OHe⁹⁺ at a bond length of 1, 4fδ state: a lower bound for an excited state, by cutting at its nodes

An electron moves around two fixed nuclei on the z axis: A, of charge 8, at z = −0.5, and B, of charge 2, at z = 0.5. Its distances are a from A and b from B. In atomic units, without the constant Coulomb energy between A and B,
  H = −∇²/2 + V, with V = −8/a − 2/b.
Use the prolate spheroidal coordinates λ = a + b and μ = a − b, and let p = λ² − μ², so that λ ≥ 1, −1 ≤ μ ≤ 1 and V = 12μ/p − 20λ/p. The eigenfunctions with angular momentum 2 about the axis can be taken to be (x + iy)² times a function of λ times a function of μ. E is the energy of the one with no nodes in λ and one node in μ, named here by its united-atom limit. Numerically, E ≈ −3.09559 (computed). The task is to prove E ≥ −3.097 without a basis set.

With the factor (x + iy)² taken out, 0.5p(H + 3.097) acts as the sum of
  L = −(λ² − 1)∂²/∂λ² − 6λ∂/∂λ + 1.5485λ² − 10λ and
  M = −(1 − μ²)∂²/∂μ² + 6μ∂/∂μ + 6μ − 1.5485μ².
Let F be L's eigenvalue with no nodes, and G be M's with one node. If −3.097 is replaced by a higher energy, F + G falls, because p > 0, and it vanishes at E. So the claim is that F + G ≥ 0. Numerically F ≈ −5.48629 and G ≈ 5.49335, so the two lower bounds can afford to lose 0.00706 between them.

To bound an eigenvalue with n nodes, cut the range at any n points. Vanishing there is n conditions, so by the min–max principle the eigenvalue is at least the lowest of the pieces' own lowest eigenvalues, for functions that vanish at the cuts. Nothing is lost if the cuts are at the true nodes. By Barta's inequality, a piece's lowest eigenvalue is at least the infimum of w = Lφ/φ, or Mφ/φ, for any smooth φ that is positive inside it. Take φ to be exp(−S) times a factor that vanishes at the cuts, with separate coefficients in S on each piece. Each round works on one variable, and first tries moving its cuts, if any are free to move. If there are none, or that wins back too little of the loss, it adds a term instead. The terms to try are drawn at random from a short list, with some constants sized from the computed mean of λ. They are judged by the total over the pieces, since moving the cuts can share out a gain. Optimized values are only computed. The losses come from the printed numbers, as does the final percentage, which is rounded up.

λ needs no cut.
On λ ≥ 1, with φ = exp(−αλ),
  w = −α²(λ² − 1) + (6α − 10)λ + 1.5485λ².
The best choice is α ≈ 0.964, for which inf w ≈ −6.25.

First cut μ at the node of the united atom's spherical harmonic, μ = 0.
On −1 ≤ μ ≤ 0, with φ = −μ exp(−αμ),
  w = 2α(1 − μ²)/μ + 6 − α²(1 − μ²) + (6 − 6α)μ − 1.5485μ².
The best choice is α ≈ 0.000, for which inf w ≈ −1.5.
On 0 ≤ μ ≤ 1, with φ = μ exp(−αμ),
  w = 2α(1 − μ²)/μ + 6 − α²(1 − μ²) + (6 − 6α)μ − 1.5485μ².
The best choice is α ≈ 0.272, for which inf w ≈ 8.6.

Round 1. The bounds lose 0.76 on F and 7.0 on G, so work on G. The lowest piece is −1 ≤ μ ≤ 0. A piece's level rises as it shrinks, so adjust the cut numerically, towards equal bounds. Rounded, the new cut is at μ = −0.236, and inf w on the pieces is 4.80 and 4.81.

Round 2. The bounds lose 0.76 on F and 0.69 on G, so work on F. The best S is about 0.96λ, for which w is −3.26, −5.37, −5.83, 15.71 and 150.61 at λ = 1.2, 2.2, 4.2, 9.3 and 19.2. Try another term in S:
  term | inf w
  1/λ | −5.931
  ln(5 + λ) | −5.907
  1/(5 + λ) | −5.641
Keep 1/(5 + λ), so that S = αλ + β/(5 + λ).

Round 3. The bounds lose 0.15 on F and 0.69 on G, so work on G. An attempt to move the cut gains little. The piece whose bound is furthest below its own computed level is −0.236 ≤ μ ≤ 1, where the best S is about 0.7498μ, for which w is 5.75, 5.78, 5.63, 5.31 and 4.99 at μ = −0.2, 0.1, 0.4, 0.7 and 0.9. Try another term in S:
  term | inf w on each piece
  μ⁴ | 5.253, 5.436
  1/(2 + μ) | 5.278, 5.528
  1/(2 − μ) | 5.315, 5.562
Keep 1/(2 − μ), which has the highest total, so that S = αμ + β/(2 − μ).

Round 4. The bounds lose 0.15 on F and 0.18 on G, so work on G. The lowest piece is −1 ≤ μ ≤ −0.236. A piece's level rises as it shrinks, so adjust the cut numerically, towards equal bounds. Rounded, the new cut is at μ = −0.2434, and inf w on the pieces is 5.456 and 5.458.

Round 5. The bounds lose 0.15 on F and 0.037 on G, so work on F. The best S is about 1.222λ + 17.5/(5 + λ), for which w is −4.44, −5.47, −5.50, −5.04 and −5.39 at λ = 1.2, 2.2, 4.2, 9.3 and 19.2. Try another term in S:
  term | inf w
  1/λ | −5.542
  ln(5 + λ) | −5.520
  λ² | not tried, as it would send w to −∞ for large λ
Keep ln(5 + λ), so that S = αλ + β/(5 + λ) + γ ln(5 + λ).

Round 6. The bounds lose 0.034 on F and 0.037 on G, so work on G. An attempt to move the cut gains little. The piece whose bound is furthest below its own computed level is −0.2434 ≤ μ ≤ 1, where the best S is about 0.84772μ − 0.36/(2 − μ), for which w is 5.590, 5.538, 5.464, 5.541 and 5.920 at μ = −0.2, 0.1, 0.4, 0.7 and 0.9. Try another term in S:
  term | inf w on each piece
  ln(2 + μ) | 5.4635, 5.5052
  μ² | 5.4642, 5.5087
  μ³ | 5.4639, 5.4931
Keep μ², which has the highest total, so that S = αμ + β/(2 − μ) + γμ².

Round 7. The bounds lose 0.034 on F and 0.029 on G, so work on F. The best S is about 0.84162λ + 51.2/(5 + λ) + 7.2 ln(5 + λ), for which w is −5.031, −5.513, −5.514, −0.456 and 91.485 at λ = 1.2, 2.2, 4.2, 9.3 and 19.2. Try another term in S:
  term | inf w
  λ³ | not tried, as it would send w to −∞ for large λ
  1/(1 + λ) | −5.48659
  ln(λ) | −5.49154
  λ² | not tried, as it would send w to −∞ for large λ
  1/λ | −5.49913
Keep 1/(1 + λ), so that S = αλ + β/(5 + λ) + γ ln(5 + λ) + δ/(1 + λ).

Round 8. The bounds lose 0.00030 on F and 0.029 on G, so work on G. The lowest piece is −1 ≤ μ ≤ −0.2434. A piece's level rises as it shrinks, so adjust the cut numerically, towards equal bounds. Rounded, the new cut is at μ = −0.24485, and inf w on the pieces is 5.49237 and 5.49249.

The bounds are now about −5.48659 and 5.49237, whose sum is safely positive. So it is enough to prove F ≥ −5.49 and G ≥ 5.49. On each piece, try subsets of the terms, and keep the fewest that leave room for rounding. Round their coefficients one at a time, optimizing the rest again. With these rounded coefficients, each piece's inequality is one for a polynomial on an interval, and is proved by Bernstein subdivision:
  λ ≥ 1: φ = exp(−S) with S = 1.2334λ + 5.9/(5 + λ) − 0.7 ln(5 + λ) + 1.8/(1 + λ) gives w ≥ −5.49
  −1 ≤ μ ≤ −0.24485: φ = (−0.24485 − μ) exp(−S) with S = 0.819μ − 0.27/(2 − μ) − 0.03μ² gives w ≥ 5.49
  −0.24485 ≤ μ ≤ 1: φ = (0.24485 + μ) exp(−S) with S = 0.769μ − 0.05/(2 − μ) − 0.05μ² gives w ≥ 5.49
Hence F + G ≥ 0, and E ≥ −3.097, which is within 0.046% of the computed E.